Density-matrix bounds for methylmagnesium chloride (CH₃MgCl) as the orbital space grows

The model geometry is C3v, with these bond lengths in Å: Mg–C 2.08; Mg–Cl 2.21; each C–H 1.10. Angles: C–Mg–Cl 180°, H1–C–Mg 111°. H(M) is the Coulomb Hamiltonian of 8 electrons in the 4 highest filled orbitals of restricted Hartree–Fock/cc-pVDZ and the first M − 4 of their MP2 natural virtual orbitals, with 15 inner orbitals (12 a′, 3 a″) kept full. This finite model is defined by its integrals in double precision, and its lower bounds say nothing about the continuum.

Orbitals (Cs labels; main atomic weights; outer means beyond the valence shells):
1 (a′): on Cl; Cl 3p 86%, Mg 3s 9%
2 (a′), 3 (a″): Cl 3p
4 (a′): σ(Mg–C); C 2p 69%, Mg 3s 12%
5 (a′): partly outer
6 (a′), 7 (a″), 8 (a′), 9 (a″): outer Cl d
10 (a′): partly outer
11 (a′), 12 (a″): outer Cl p

E(M) is its lowest singlet eigenvalue, in millihartree (mEh) from the Hartree–Fock determinant Φ, at −698.8037 hartree. How tight are the lower bounds at M = 5, 7, 9, 10 and 12, and does a bound for one space hold in the next?

Energy bounds are rounded outwards (lower ones down, upper ones up), and the tabulated MP2, CCSD and CCSD(T) energies towards E. The gaps and percentages that follow come from the printed numbers, and are rounded up where marked ≤.

⟨H⟩ is linear in the one- and two-electron density matrices (the moments), so its minimum under conditions that every state obeys is a lower bound, here certified in interval arithmetic. The minimizing moments are called the optimum. With annihilators a, occupations n = a†a and their total N, ⟨B†B⟩ ≥ 0 for any linear combination B of monomials aa (D), a†a† (Q) or a†a (G). For aaa (T1) or a†aa (T2), the three-electron terms cancel in ⟨B†B + BB†⟩ ≥ 0. The moments are spin-invariant, and obey the sum rules ⟨X(N − 8)⟩ = ⟨XS_z⟩ = 0 for X = 1 or a†a.

The MP2 occupations of orbitals 5 to 12 are 0.016, 0.014, 0.014, 0.011, 0.011, 0.010, 0.0077, 0.0077. Full CI gives the trial states Ψ, which are numerically exact.
M | determinants | totally symmetric singlet functions | distinct moments | E ≤
5 | C(5,4)² = 25 | 11 | 118 | −6.9080
7 | C(7,4)² = 1,225 | 260 | 365 | −42.5260
9 | C(9,4)² = 15,876 | 2,688 | 918 | −83.7675
10 | C(10,4)² = 44,100 | 7,028 | 1,391 | −93.44
12 | C(12,4)² = 245,025 | 35,585 | 2,778 | −114.04

Lower bounds, each with its gap over the correlation energy −E(M) and its seconds (– was not run):
M | DQ | DQG | DQG+T1 | DQG+T1+T2
5 | −6.9081 (≤ 0.0015%, 0.03) | −6.9081 (≤ 0.0015%, 0.04) | −6.9081 (≤ 0.0015%, 0.06) | −6.9081 (≤ 0.0015%, 0.2)
7 | −219.8 (417%, 0.07) | −46.12 (8.5%, 0.1) | −43.076 (1.3%, 0.3) | −42.5712 (0.11%, 2.0)
9 | −466 (456%, 0.4) | −94.66 (13%, 0.6) | −88.42 (5.6%, 1.7) | −83.9587 (0.23%, 17)
10 | −508 (444%, 1) | −106.35 (14%, 1.6) | −99.89 (6.9%, 4.4) | –
12 | −655 (474%, 8.6) | −131.18 (15%, 12) | −124.78 (9.4%, 32) | –
At M = 5 there are only two holes, for which Q is exact.

At M = 7 (moments are uncertified), the DQG optimum violates T1, for example on orbitals 1 [on Cl], 2 [Cl 3p], 5 [partly outer] and 6 [outer Cl d]. Take B₁ = a₆↓a₅↑a₂↑ and B₂ = a₅↓a₅↑a₁↑ (braces are anticommutators).
rounded mean of | Ψ | DQG
{B₁†, B₁} = n₂↑n₅↑n₆↓ + (1−n₂↑)(1−n₅↑)(1−n₆↓) = 1 − n₂↑ − n₅↑ − n₆↓ + n₂↑n₅↑ + n₂↑n₆↓ + n₅↑n₆↓ | 0.0032 | 0.0029
{B₂†, B₂} = n₁↑n₅↑n₅↓ + (1−n₁↑)(1−n₅↑)(1−n₅↓) | 0.0041 | −0.0001
{B₁†, B₂} = [n₅↑ + (1−n₅↑)]a†₂↑a†₆↓a₅↓a₁↑ = a†₂↑a†₆↓a₅↓a₁↑ | 0.0017 | 0.0027
The last column's −0.0001 for B₂ is already impossible, and the cross term makes it worse. For B = B₁ − B₂, ⟨B†B + BB†⟩ = 0.0029 − 0.0001 − 2×0.0027 = −0.0026, against 0.0039 in Ψ. Alone, this 2×2 block gives E ≥ −45.96, closing 4.5% of the gap.

At M = 7, the DQG optimum violates T2, for example on orbitals 1 [on Cl], 2 [Cl 3p], 5 [partly outer] and 6 [outer Cl d]. Take B₁ = a†₆↓a₆↑a₁↑ and B₂ = a†₅↓a₆↑a₂↑.
rounded mean of | Ψ | DQG
{B₁†, B₁} = n₁↑n₆↑(1−n₆↓) + (1−n₁↑)(1−n₆↑)n₆↓ = n₆↓ + n₁↑n₆↑ − n₁↑n₆↓ − n₆↑n₆↓ | 0.0032 | 0.0026
{B₂†, B₂} = n₂↑(1−n₅↓)n₆↑ + (1−n₂↑)n₅↓(1−n₆↑) | 0.0021 | −0.0003
{B₁†, B₂} = −[n₆↑ + (1−n₆↑)]a†₁↑a†₅↓a₆↓a₂↑ = −a†₁↑a†₅↓a₆↓a₂↑ | −0.0017 | −0.0027
The last column's −0.0003 for B₂ is already impossible, and the cross term makes it worse. For B = B₁ + B₂, ⟨B†B + BB†⟩ = 0.0026 − 0.0003 − 2×0.0027 = −0.0031, against 0.0019 in Ψ. Alone, this 2×2 block gives E ≥ −45.78, closing 9.5% of the gap.

At M = 9, the DQG optimum violates T1, for example on orbitals 1 [on Cl], 2, 3 [Cl 3p] and 6, 7 [outer Cl d]. Take B₁ = a₇↑a₃↑a₁↑ and B₂ = a₆↑a₂↑a₁↑.
rounded mean of | Ψ | DQG
{B₁†, B₁} = n₁↑n₃↑n₇↑ + (1−n₁↑)(1−n₃↑)(1−n₇↑) = 1 − n₁↑ − n₃↑ − n₇↑ + n₁↑n₃↑ + n₁↑n₇↑ + n₃↑n₇↑ | 0.0006 | 0.0003
{B₂†, B₂} = n₁↑n₂↑n₆↑ + (1−n₁↑)(1−n₂↑)(1−n₆↑) | 0.0006 | 0.0003
{B₁†, B₂} = [n₁↑ + (1−n₁↑)]a†₃↑a†₇↑a₆↑a₂↑ = a†₃↑a†₇↑a₆↑a₂↑ | −0.0004 | −0.0015
In the last column the cross term's size exceeds the Cauchy–Schwarz limit √(0.0003×0.0003) = 0.0003. For B = B₁ + B₂, ⟨B†B + BB†⟩ = 0.0003 + 0.0003 − 2×0.0015 = −0.0024, against 0.0004 in Ψ. Alone, this 2×2 block gives E ≥ −94.44, closing 2.0% of the gap.

At M = 9, the DQG optimum violates T2, for example on orbitals 1 [on Cl], 2 [Cl 3p] and 6, 8 [outer Cl d]. Take B₁ = a†₆↓a₈↑a₁↑ and B₂ = a†₆↓a₆↑a₂↑.
rounded mean of | Ψ | DQG
{B₁†, B₁} = n₁↑(1−n₆↓)n₈↑ + (1−n₁↑)n₆↓(1−n₈↑) = n₆↓ − n₁↑n₆↓ + n₁↑n₈↑ − n₆↓n₈↑ | 0.0075 | 0.0101
{B₂†, B₂} = n₂↑n₆↑(1−n₆↓) + (1−n₂↑)(1−n₆↑)n₆↓ | 0.0022 | 0.0005
{B₁†, B₂} = [(1−n₆↓) + n₆↓]a†₁↑a†₈↑a₆↑a₂↑ = a†₁↑a†₈↑a₆↑a₂↑ | −0.0026 | −0.0032
In the last column the cross term's size exceeds the Cauchy–Schwarz limit √(0.0101×0.0005) = 0.0022. For B = B₁ + 3B₂, ⟨B†B + BB†⟩ = 0.0101 + 9×0.0005 − 6×0.0032 = −0.0046, against 0.0117 in Ψ. Alone, this 2×2 block gains next to nothing.

The best bounds enclose the fall in E at each step. The last two columns name the first trial state that lies below the smaller space's lower bound.
step | at least | at most | undercuts DQG | undercuts DQ
5 → 7 | −6.9081 − (−42.5260) = 35.6179 | −6.9080 − (−42.5712) = 35.6632 | M = 7 | M = 7
7 → 9 | −42.5712 − (−83.7675) = 41.1963 | −42.5260 − (−83.9587) = 41.4327 | M = 9 | none here
9 → 10 | −83.9587 − (−93.44) = 9.4813 | −83.7675 − (−99.89) = 16.1225 | M = 12 | none here
10 → 12 | −99.89 − (−114.04) = 14.15 | −93.44 − (−124.78) = 31.34 | M = 12 | none here
So a bound does not carry over: the best one for M = 5, 7, 9 or 10 is provably false in the next space.

Floating-point approximations, and the side of E(M) on which the bounds put them:
M | MP2 | CCSD | CCSD(T)
5 | −4.93 above | −6.9081 undecided | −6.9081 undecided
7 | −36.8 above | −42.449 above | −42.454 above
9 | −75.2 above | −83.53 above | −83.599 above
10 | −83.4 above | −93.13 above | −93.26 above
12 | −103.0 above | −113.14 above | −113.80 above
With all 46 virtual orbitals, MP2 gives −130.3.